Is Seidl's plan optimal for two particles with a Gaussian repulsion?

On a continuous line, the unit cells from x = 0 to 10 have constant densities ρ = A 0.1, B 0.1, C 0.2, D 0.3, E 0.3, F 0.3, G 0.3, H 0.2, J 0.1, K 0.1. Pairs at distance d repel with w = exp(−d²/36). V is the least mean repulsion of any plan, a joint distribution of the 2 positions with density ρ.

Bounds on V are rounded outwards (lower ones down, upper ones up), and percentages come from the printed numbers. Numbers after “at least” are rounded down, and those after “within” up, as is the constant κ.

With ∫xρ = 10 and ∫x²ρ ≈ 60.667, the mean d² of a pair is at most 2(60.667 − 100/2) ≈ 21.33, which would need a fixed centre of mass. As w is falling and convex in d², V ≥ 0.552.

The running totals of ρ are 0.1, 0.2, 0.4, 0.7, 1, 1.3, 1.6, 1.8, 1.9, 2. Seidl's plan puts particles where they reach t and t + 1, for t uniform in (0, 1), moving linearly through
t | positions | repulsion, at the unrounded positions
0 | 0, 5 | 0.499
0.1 | 1, 5.33 | 0.594
0.2 | 2, 5.67 | 0.688
0.3 | 2.5, 6 | 0.712
0.4 | 3, 6.33 | 0.734
0.6 | 3.67, 7 | 0.734
0.7 | 4, 7.5 | 0.712
0.8 | 4.33, 8 | 0.688
0.9 | 4.67, 9 | 0.594
1 | 5, 10 | 0.499
Integrating over t gives V ≤ 0.6689609. The plan would be optimal if w were convex in d, but w is concave below d ≈ 4.24. The tangent at d = 6.73 stays under w down to 0, and using it on that stretch makes w convex and gives V ≥ 0.5955043. The two differ because neighbours come within 3.34.

A plan on cell centres becomes a continuous one, with the same distances, when all particles slide together across their cells. This one gives V ≤ 0.6430:
probability | cells | d | repulsion, rounded
0.1 | AG | 6 | 0.3679
0.1 | BG | 5 | 0.4994
0.2 | CH | 5 | 0.4994
0.1 | DG | 3 | 0.7788
0.1 | DJ | 5 | 0.4994
0.1 | DK | 6 | 0.3679
0.3 | EF | 1 | 0.9726

For a lower bound, take any plan and round each coordinate up or down at random, independently and without bias, to a mesh of spacing h. That adds a variance of h²/6 on average, so if w″ ≤ κ the repulsion rises by at most κh²/6 for each pair. Here w″ peaks at d² = 54, and κ = 0.0248 suffices. Whatever the plan, each cell's weight goes equally to its ends, giving node occupations m. So for any potential u on the nodes, the rounded plan costs at least the mesh bound, Σmu + min(repulsion − Σu), minimized over all their configurations. For h = 1, with an optimal u rounded:
x = 0, 1, 2, 3, 4, 5, 6, 7, 8, 9, 10: m = 0.05, 0.1, 0.15, 0.25, 0.3, 0.3, 0.3, 0.25, 0.15, 0.1, 0.05; u = 0.0504, 0.1818, 0.3133, 0.4459, 0.5773, 0.6047, 0.527, 0.3955, 0.2629, 0.1315, 0
Rounded down, Σmu is 0.84333 and the minimum is −0.20953, with particles at 0 and 6.

Finer meshes, with upper bounds from sliding plans across cells of side h (the best of which stands for V in gap/V), give
h | nodes | mesh bound | κh²/6, rounded up | V ≥ | V ≤ | gap/V | time
1 | 11 | 0.6338 | 0.0042 | 0.6296 | 0.6430 | 2.1% | 0.01 s
1/2 | 21 | 0.6378 | 0.0011 | 0.6367 | 0.6404 | 0.58% | 0.01 s
1/4 | 41 | 0.63887 | 0.00026 | 0.63861 | 0.63953 | 0.14% | 0.01 s
1/8 | 81 | 0.639145 | 0.000065 | 0.639080 | 0.639308 | 0.036% | 0.03 s
1/16 | 161 | 0.639211 | 0.000017 | 0.639194 | 0.639250 | 0.0088% | 0.07 s
1/32 | 321 | 0.6392277 | 0.0000041 | 0.6392236 | 0.6392372 | 0.0021% | 0.2 s

In the finest mesh plan, particles come as close as 0.031, and the centre of mass has variance 0.70, against 1.7 in Seidl's. A particle's mean distance to its nearest neighbour, by its cell, is (uncertified)
cell | A | B | C | D | E | F | G | H | J | K
Seidl's plan | 4.67 | 4.00 | 3.50 | 3.36 | 4.08 | 4.08 | 3.36 | 3.50 | 4.00 | 4.67
mesh plan | 5.85 | 5.19 | 4.79 | 4.79 | 1.00 | 1.00 | 4.79 | 4.79 | 5.19 | 5.85

The best of these bounds are 0.6392236 ≤ V ≤ 0.6392372, so Seidl's plan is too high by at least 4.6%. Changing the range in w = exp(−d²/s), and taking the better of the mesh h = 1/16 and the bounds from Seidl's plan:
s | V ≥ | V ≤ | Seidl's plan | which is
4 | 0.03621 | 0.03622 | 0.03622 | optimal, as the tangent at d = 2.25 leaves w unchanged at all its distances
12.25 | 0.316193 | 0.316274 | 0.316508 | too high by at least 0.073%
90.25 | 0.8159 | 0.8160 | 0.8506 | too high by at least 4.2%
324 | 0.9389 | 0.9391 | 0.9558 | too high by at least 1.7%